Temple and Schur bounds for Mn₃ as a triangle

All 3 sites are Mn²⁺ (s = 5/2). H = Σ J Sᵢ·Sⱼ over 3 bonds (model values, cm⁻¹):
J = 7 on 1–2
J = 6 on 1–3
J = 4 on 2–3
Bound E(S), the lowest energy of total spin S, and find the ground state's spin.

Bounds are rounded outwards (lower ones down, upper ones up), and the squared elements w and the terms of Schur's sum are rounded up. Errors and differences come from the printed numbers.

With S(…) summing spins, H is H₀ = 4 S₂·S₃ + 6 S₁·S(2,3) plus V = S₁·S₂. If S(2,3) has spin a, H₀ has Kambe's levels ε = −a(a+1) + 3 S(S+1) − 61.25. Also S₁·S₂ ≥ −(5/2)×(5/2 + 1) = −8.75.

By Weyl, a sector's nth level is at least its nth ε − 8.75; ρ is this bound for n = 2. Its first Kambe state has ⟨H⟩ = η ≥ E, where each bond of V adds J × projection factors × the dot product of the groups it joins. V's squared elements w to other states follow from 6j symbols, and only nonzero ones are listed. Temple gives E ≥ η − Σw/(ρ − η) if η < ρ. The Schur complement gives E ≥ L if L < ρ and Σ w/(ε − 8.75 − L) ≤ η − L.

S = 3/2, 4 multiplets: a = 4 at ε = −70, 3 at −62, 2 at −56, 1 at −52.
  η = −70 + 1×(1/2)×(−25/2) = −76.25, and ρ = −70.75.
  To a = 3 at −62: w < 2.679
  Temple: E ≥ −76.25 − 2.679/5.5 ≥ −76.738.
  Schur: L = −76.701 works, as 2.679/5.951 ≤ 0.4502 ≤ 0.451.

S = 1/2, 2 multiplets: a = 3 at ε = −71, 2 at −65.
  η = −71 + 1×(1/2)×(−10) = −76, and ρ = −73.75.
  To a = 2 at −65: w = 27/16 = 1.6875
  Temple: E ≥ −76 − 1.6875/2.25 ≥ −76.750.
  Schur: L = −76.594 works, as 1.6875/2.844 ≤ 0.5934 ≤ 0.594.

Diagonalization certifies −76.52015 ≤ E(3/2) ≤ −76.52014. Errors from that upper end, relative to η − E ≈ −76.25 + 76.52014 = 0.27014, with Schur and Ritz keeping the lowest Kambe states exactly:
  Weyl: ≥ −78.75 (825%)
  Temple: ≥ −76.738 (81%)
  1 state: ≥ −76.701 (67%), ≤ −76.25 (100%)
  2 states: ≥ −76.5248 (1.7%), ≤ −76.5110 (3.4%)
  3 states: ≥ −76.52023 (0.033%), ≤ −76.51994 (0.074%)
Second-order perturbation theory, −76.25 − 2.679/8 ≈ −76.585, is too low by 24% of η − E.

For other spins Weyl gives E(5/2) ≥ −73.75 from a = 5, E(7/2) ≥ −52.75 from a = 5, E(9/2) ≥ −25.75 from a = 5, and no less for the rest. That leaves S = 1/2 and 3/2 open. With every sector diagonalized, E(3/2) ≤ −76.52014 and any other spin has E ≥ −76.2187, so 3/2 is lowest, by at least 0.30144 cm⁻¹.